A one-dimensional cluster A₂B₂ with contact forces

The real line holds two bosons A of mass 9 and two bosons B of mass 4. H = Σpᵢ²/2mᵢ + Σgᵢⱼδ(xᵢ − xⱼ) over six pairs (ħ = 1), where g(AA) = −3, g(AB) = −1 and g(BB) = 2. Is A₂B₂ stable, and where is the bottom E of its spectrum?

Decimal bounds, including those on the margin of stability, are rounded outwards (lower ones down, upper ones up). Percentages come from the printed bounds.

A pair of reduced mass μ has the cusp exp(−κ|x|), with κ = −μg: κ(AA) = 3 × 9/2 = 27/2, κ(AB) = 1 × 36/13 = 36/13 and κ(BB) = −2 × 2 = −4. So A₂ is bound at −½ × 27/2 × 3 = −81/4 and AB is bound at −½ × 36/13 × 1 = −18/13.

Hall–Post: the internal kinetic energy is the sum of the pairs' relative ones with weights (mᵢ + mⱼ)/26, and each weight divides that pair's energy. Dropping the BB repulsion leaves E ≥ −(81/4)/(9/13) − 4 × (18/13)/(1/2) = −2097/52 ≥ −40.3270.

Barta: E is at least the least Hψ/ψ of any positive ψ. The product ψ of the six cusps cancels every δ, and decays in each gap at the rate a = Σκ of the pairs spanning it. With vᵢ = −∂ᵢ ln ψ/mᵢ, the four orderings up to reflection have
ordering | a | v | Hψ/ψ = −Σ½mv² | probability
AABB | 495/26, 144/13, 20/13 | −55/26, 23/26, 31/13, 5/13 | −27225/1352 − 4761/1352 − 1922/169 − 50/169 = −1837/52 | 0.1581
ABAB | 495/26, 391/26, 20/13 | −55/26, 1, 3/2, 5/13 | −27225/1352 − 2 − 81/8 − 50/169 = −1693/52 | 0.1165
ABBA | 495/26, 391/26, 495/26 | −55/26, 1, −1, 55/26 | −27225/1352 − 2 − 2 − 27225/1352 = −29929/676 | 0.0047
BAAB | 20/13, 391/26, 20/13 | −5/13, −3/2, 3/2, 5/13 | −50/169 − 81/8 − 81/8 − 50/169 = −14089/676 | 0.7207
The least value, in ABBA, proves E ≥ −29929/676 ≥ −44.2737. The probabilities go as 1/Πa, halved for ABBA and BAAB with no separate mirror image, and averaging with their unrounded values gives E ≤ −24.6071.

The v need not be a gradient. Squaring ∂ᵢ + mᵢvᵢ proves E ≥ −max Σ½mv² whenever the separation speeds of two neighbours, before and after their exchange, add up to at least −2g: 6 for AA, 2 for AB and −4 for BB. The optimum rounds to this, with v reversed and negated in mirror images.
ordering | v | Σ½mv²
AABB | −1.9, 1.1, 1.79, 0 | 28.0982
ABAB | −1.93, 0.17, 1.48, 0.84 | 28.08785
ABBA | −1.64, 1, −1, 1.64 | 28.2064
BAAB | −1.4, −1.5, 1.5, 1.4 | 28.09
In AABB, for instance, AA has 2 × 3 = 6, AB has 0.69 + 1.31 = 2 with ABAB and BB has 2 × (−1.79) = −3.58. Hence E ≥ −28.2064.

For an upper bound, let the rate in a gap depend freely on the two groups that it separates: a = 18.3 for A–AB₂, 3.6 for B–A₂B, 10.4 for A₂–B₂ and 17 for AB–AB.
ordering | probability | v | Σ½mv² | contacts Σga
AABB | 0.3099 | −61/30, 79/90, 1.7, 0.9 | 29.47 | −54.9 − 10.4 + 7.2 = −58.1
ABAB | 0.1896 | −61/30, 0.325, 67/45, 0.9 | 30.41 | −18.3 − 17 − 3.6 = −38.9
ABBA | 0.0186 | −61/30, 0.325, −0.325, 61/30 | 37.63 | −18.3 + 34 − 18.3 = −2.6
BAAB | 0.4819 | −0.9, −67/45, 67/45, 0.9 | 23.19 | −3.6 − 51 − 3.6 = −58.2
The unrounded entries give E ≤ −26.6972, and sums of 3, 8 and 24 such functions, with identical particles told apart and then symmetrized, give −26.8898, −27.0568 and −27.1029 (1.3 s).

Against E ≤ −27.1029, relative gaps are 49% for Hall–Post, 63% for Barta and 3.7% for the unrounded v, whose bound is −28.0961 (10 ms). Dropping the BB repulsion lowers that to −31.106. Uncertified, the optimum's multipliers (and the trial state) give probability 0.310 (0.421) to BAAB, 0.466 (0.362) to AABB and 0.200 (0.200) to ABAB, the trial state's three likeliest orderings, while ⟨δ⟩ is 13.90 (13.85) for AA, 3.75 (3.73) for AB and 0.25 (1.12) for BB.

The same bound on the fragments gives thresholds of at least −25.6263 for B + A₂B, −81/4 for A₂ + B₂, −36/13 for AB + AB and at least −2.1954 for A + AB₂. So A₂B₂ is stable, by at least 1.4766, or about 5.4% of |E|.